Temple's inequality for a Coulomb-plus-quadratic potential in three dimensions

(a) A particle in three dimensions has H = −∇² + V with V = r²/20 − 6/r (ħ²/2m = 1). E₀ is its lowest energy. Enclose E₀ from the mean and variance of H in simple states, with a proved bound on the next level.
(b) E₀ is its lowest energy with angular momentum ℓ = 2. The rest is as in (a).
(c) E₀ is its lowest energy with angular momentum ℓ = 3. The rest is as in (a).

Bounds are rounded outwards (lower ones down, upper ones up), ρ is rounded down, and energy variances are rounded up. Gaps and percentages come from the rounded numbers as printed.

(a) The ground state has no node, so work among radial states. Here ∇²ψ = ψ″ + 2ψ′/r, with weight r².

Let E₁ be the next level in this sector. The Coulomb potential V₀ = −6/r has levels eₙ = −9/(n + 1)². Since
  V − V₀ = r²/20 ≥ 0
min–max gives E₁ ≥ −9/4.

If E₁ ≥ ρ, then (H − E₀)(H − ρ) ≥ 0, so a state of mean energy η < ρ and variance σ² gives Temple's bounds η − σ²/(ρ − η) ≤ E₀ ≤ η. Take ρ = −9/4.

For ψ = φ = e^(−3r), (H + 9)ψ = (r²/20)φ. Averaging over the normalized φ², ⟨rⁿ⁺¹⟩/⟨rⁿ⟩ = (n + 3)/6, so ⟨r²⟩ = 1/3 and ⟨r⁴⟩ = 5/18. Then
  (ψ, (H + 9)ψ) = ⟨r²/20⟩ = 1/60
  ‖(H + 9)ψ‖² = ⟨r⁴/400⟩ = 1/1440
so η = −9 + 1/60 = −539/60 and σ² = 1/1440 − (1/60)² = 1/2400. Thus E₀ ≥ −539/60 − (1/2400)/(−9/4 + 539/60) = −87103/9696 > −8.983396.

So −8.983396 ≤ E₀ ≤ −8.983333, a gap of 0.00070% of the kinetic energy (9.03). Numerically (uncertified) E₀ ≈ −8.9833879. On the same scale the lower bound misses it by under 0.0001%, and the upper by 0.00061%. Weinstein's η − σ, which is first order in σ, gives only E₀ ≥ −9.003746 for this state.

(b) Writing ψ = r²Yf(r), with Y a spherical harmonic, makes f a radial function in 7 dimensions, with ∇²f = f″ + 6f′/r and weight r⁶.

The Coulomb potential V₀ = −9/r has levels eₙ = −81/(4(n + 3)²). Since
  r(V − V₀ − 23/16) = r³/20 − 23r/16 + 3 = (1/20)r(r − 10/3)² + (1/3)(r − 3)² + r/144 ≥ 0
min–max gives E₁ ≥ −81/64 + 23/16 = 11/64.

Take ρ = 1/6.

For f = φ = e^(−5r/4), (H + 25/16)f = (r²/20 + 3/(2r))φ. Averaging over the normalized φ², ⟨rⁿ⁺¹⟩/⟨rⁿ⟩ = 2(n + 7)/5, so ⟨1/r²⟩ = 5/24, ⟨1/r⟩ = 5/12, ⟨r⟩ = 14/5, ⟨r²⟩ = 224/25 and ⟨r⁴⟩ = 16128/125. Then
  (f, (H + 25/16)f) = ⟨r²/20 + 3/(2r)⟩ = 56/125 + 5/8 = 1073/1000
  ‖(H + 25/16)f‖² = ⟨r⁴/400 + 3r/20 + 9/(4r²)⟩ = 1008/3125 + 21/50 + 15/32 = 121131/100000
so η = −25/16 + 1073/1000 = −979/2000 and σ² = 121131/100000 − (1073/1000)² < 0.06. Thus E₀ ≥ −979/2000 − 0.06/(1/6 + 979/2000) > −0.581.

For f = (1 + r/2)φ with φ = e^(−3r/2), (H + 1)f = (r³/40 + r²/20 − 5r/8 + 7/4)φ. Averaging over the normalized φ², ⟨rⁿ⁺¹⟩/⟨rⁿ⟩ = (n + 7)/3, so ⟨r⟩ = 7/3, ⟨r²⟩ = 56/9, ⟨r³⟩ = 56/3, ⟨r⁴⟩ = 560/9, ⟨r⁵⟩ = 6160/27 and ⟨r⁶⟩ = 24640/27. Then
  ‖f‖² = ⟨r²/4 + r + 1⟩ = 14/9 + 7/3 + 1 = 44/9
  (f, (H + 1)f) = ⟨r⁴/80 + r³/20 − 21r²/80 + r/4 + 7/4⟩ = 7/9 + 14/15 − 49/30 + 7/12 + 7/4 = 217/90
  ‖(H + 1)f‖² = ⟨r⁶/1600 + r⁵/400 − 23r⁴/800 + r³/40 + 181r²/320 − 35r/16 + 49/16⟩ = 77/135 + 77/135 − 161/90 + 7/15 + 1267/360 − 245/48 + 49/16 = 35/27
so η = −1 + (217/90)/(44/9) = −223/440 and σ² = (35/27)/(44/9) − (217/440)² < 0.022. Thus E₀ ≥ −223/440 − 0.022/(1/6 + 223/440) > −0.540.

So −0.540 ≤ E₀ ≤ −0.506, a gap of 2.0% of the kinetic energy (1.67). Numerically (uncertified) E₀ ≈ −0.5169. On the same scale the lower bounds −0.581 and −0.540 miss it by 3.8% and 1.4%, and the upper bounds −0.489 and −0.506 by 1.7% and 0.65%. Weinstein's η − σ, which is first order in σ, gives only E₀ ≥ −0.656 for the last state.

(c) Writing ψ = r³Yf(r), with Y a spherical harmonic, makes f a radial function in 9 dimensions, with ∇²f = f″ + 8f′/r and weight r⁸.

The isotonic potential V₀ = 121r²/2500 − 216/(25r²) has levels eₙ = (11/50)(4n + 29/5). Since
  r²(V − V₀ + 21/20) = r⁴/625 + 21r²/20 − 6r + 216/25 = (25/24)(r − 72/25)² + r⁴/625 + r²/120 ≥ 0
min–max gives E₁ ≥ 539/250 − 21/20 = 553/500.

Take ρ = 11/10.

For f = φ = e^(−5r/4), (H + 25/16)f = (r²/20 + 4/r)φ. Averaging over the normalized φ², ⟨rⁿ⁺¹⟩/⟨rⁿ⟩ = 2(n + 9)/5, so ⟨1/r²⟩ = 25/224, ⟨1/r⟩ = 5/16, ⟨r⟩ = 18/5, ⟨r²⟩ = 72/5 and ⟨r⁴⟩ = 38016/125. Then
  (f, (H + 25/16)f) = ⟨r²/20 + 4/r⟩ = 18/25 + 5/4 = 197/100
  ‖(H + 25/16)f‖² = ⟨r⁴/400 + 2r/5 + 16/r²⟩ = 2376/3125 + 36/25 + 25/14 = 174389/43750
so η = −25/16 + 197/100 = 163/400 and σ² = 174389/43750 − (197/100)² < 0.106. Thus E₀ ≥ 163/400 − 0.106/(11/10 − 163/400) > 0.254.

So 0.254 ≤ E₀ ≤ 0.408, a gap of 9.7% of the kinetic energy (1.59). Numerically (uncertified) E₀ ≈ 0.3636. On the same scale the lower bound misses it by 6.9%, and the upper by 2.8%. Weinstein's η − σ, which is first order in σ, gives only E₀ ≥ 0.081 for this state.